A particle in a wavy disc with the harmonics 3, 5 and 6

A hard wall follows (1.5ρ cos t, ρ sin t), with ρ = 1 + 0.05 cos 3t + 0.05 cos 5t + 0.05 cos 6t. Bound the lowest eigenvalue λ of the continuum −∇² inside.

Bounds, including those on the sums u and v, are rounded outwards (lower ones down, upper ones up). Percentages come from the printed bounds.

The area is 1.505625π, so Faber–Krahn gives λ ≥ 3.841. In polar coordinates, these two sums solve −∇²ψ = k²ψ exactly, for k = 2.02 and 2.1:

u = J₀(2.02r) − 0.05 J₁(2.02r) cos θ + 0.61 J₂(2.02r) cos 2θ − 0.02 J₃(2.02r) cos 3θ − 0.89 J₄(2.02r) cos 4θ + 3 J₅(2.02r) cos 5θ + 13 J₆(2.02r) cos 6θ
v = J₀(2.1r) − 0.11 J₁(2.1r) cos θ + 0.54 J₂(2.1r) cos 2θ − 0.17 J₃(2.1r) cos 3θ − 0.95 J₄(2.1r) cos 4θ + 1.9 J₅(2.1r) cos 5θ + 8.8 J₆(2.1r) cos 6θ

Along the part of the wall that symmetry doesn't repeat, with each term rounded to three decimals and left out if that gives zero:

t | r, θ | u on the wall | v on the wall
0° | 1.725, 0.0° | −0.378 − 0.007 + 0.281 − 0.008 − 0.180 + 0.237 + 0.323 = 0.268 | −0.394 − 0.009 + 0.238 − 0.068 − 0.212 + 0.174 + 0.266 = −0.005
15° | 1.543, 10.1° | −0.297 − 0.014 + 0.278 − 0.006 − 0.100 + 0.096 + 0.089 = 0.046 | −0.330 − 0.027 + 0.244 − 0.051 − 0.120 + 0.071 + 0.073 = −0.140
30° | 1.262, 21.1° | −0.073 − 0.023 + 0.205 − 0.002 − 0.007 − 0.017 − 0.036 = 0.047 | −0.120 − 0.047 + 0.186 − 0.019 − 0.009 − 0.013 − 0.030 = −0.052
45° | 1.185, 33.7° | 0.006 − 0.022 + 0.101 + 0.001 + 0.040 − 0.047 − 0.040 = 0.039 | −0.042 − 0.046 + 0.092 + 0.007 + 0.049 − 0.036 − 0.034 = −0.010
60° | 1.174, 49.1° | 0.017 − 0.017 − 0.037 + 0.003 + 0.053 − 0.019 + 0.017 = 0.017 | −0.031 − 0.036 − 0.034 + 0.030 + 0.064 − 0.014 + 0.014 = −0.007
75° | 1.054, 68.1° | 0.150 − 0.011 − 0.168 + 0.003 − 0.002 + 0.027 + 0.015 = 0.014 | 0.102 − 0.023 − 0.155 + 0.026 − 0.002 + 0.020 + 0.012 = −0.020
90° | 0.950, 90.0° | 0.271 − 0.204 − 0.026 − 0.012 = 0.029 | 0.227 − 0.190 − 0.032 − 0.010 = −0.005
105° | 1.028, 111.9° | 0.180 + 0.011 − 0.163 − 0.003 − 0.001 − 0.024 + 0.013 = 0.013 | 0.134 + 0.023 − 0.151 − 0.024 − 0.002 − 0.018 + 0.011 = −0.027
120° | 1.232, 130.9° | −0.042 + 0.016 − 0.039 − 0.004 + 0.062 + 0.024 + 0.022 = 0.039 | −0.090 + 0.034 − 0.035 − 0.033 + 0.075 + 0.018 + 0.019 = −0.012
135° | 1.365, 146.3° | −0.167 + 0.018 + 0.111 − 0.001 + 0.064 + 0.088 − 0.087 = 0.026 | −0.211 + 0.035 + 0.100 − 0.009 + 0.077 + 0.066 − 0.073 = −0.015
150° | 1.383, 158.9° | −0.182 + 0.019 + 0.216 + 0.002 − 0.010 + 0.025 − 0.060 = 0.010 | −0.226 + 0.038 + 0.194 + 0.022 − 0.011 + 0.019 − 0.050 = −0.014
165° | 1.401, 169.9° | −0.197 + 0.020 + 0.274 + 0.005 − 0.075 − 0.064 + 0.053 = 0.016 | −0.240 + 0.039 + 0.246 + 0.044 − 0.090 − 0.048 + 0.044 = −0.005
180° | 1.425, 180.0° | −0.216 + 0.019 + 0.294 + 0.006 − 0.104 − 0.108 + 0.119 = 0.010 | −0.257 + 0.038 + 0.262 + 0.052 − 0.124 − 0.081 + 0.099 = −0.011

A fine grid with a bound on the second derivative proves u ≥ 0.0087 and v ≤ −0.0037 on the whole wall. As v(0) = 1, a nodal domain of v lies inside, so λ ≤ 2.1² = 4.41. If u were negative somewhere inside, that nodal domain would have the level 2.02², and so by Faber–Krahn an area of at least 1.417π. For r ≤ 0.35, |Jₘ(x)| ≤ (x/2)ᵐ/m! gives u ≥ J₀(0.707) − 0.057 > 0. The remaining area 1.383125π is too small. So u is positive, and by Barta λ ≥ 2.02² = 4.0804. Linear programs for the coefficients, which must leave a margin for the gaps in the grid, give:

highest order | lower | upper | gap/upper | time
0 | 1.94 | 6.44 | 70% | 0.2 s
1 | 2.31 | 6.41 | 64% | 0.3 s
2 | 3.63 | 4.74 | 23% | 0.4 s
4 | 3.75 | 4.61 | 19% | 0.7 s
7 | 4.15 | 4.38 | 5.3% | 0.9 s
11 | 4.19 | 4.32 | 3.0% | 1.0 s
17 | 4.232 | 4.287 | 1.3% | 1.8 s

The best lower bound, 4.232, beats Faber–Krahn by 10%.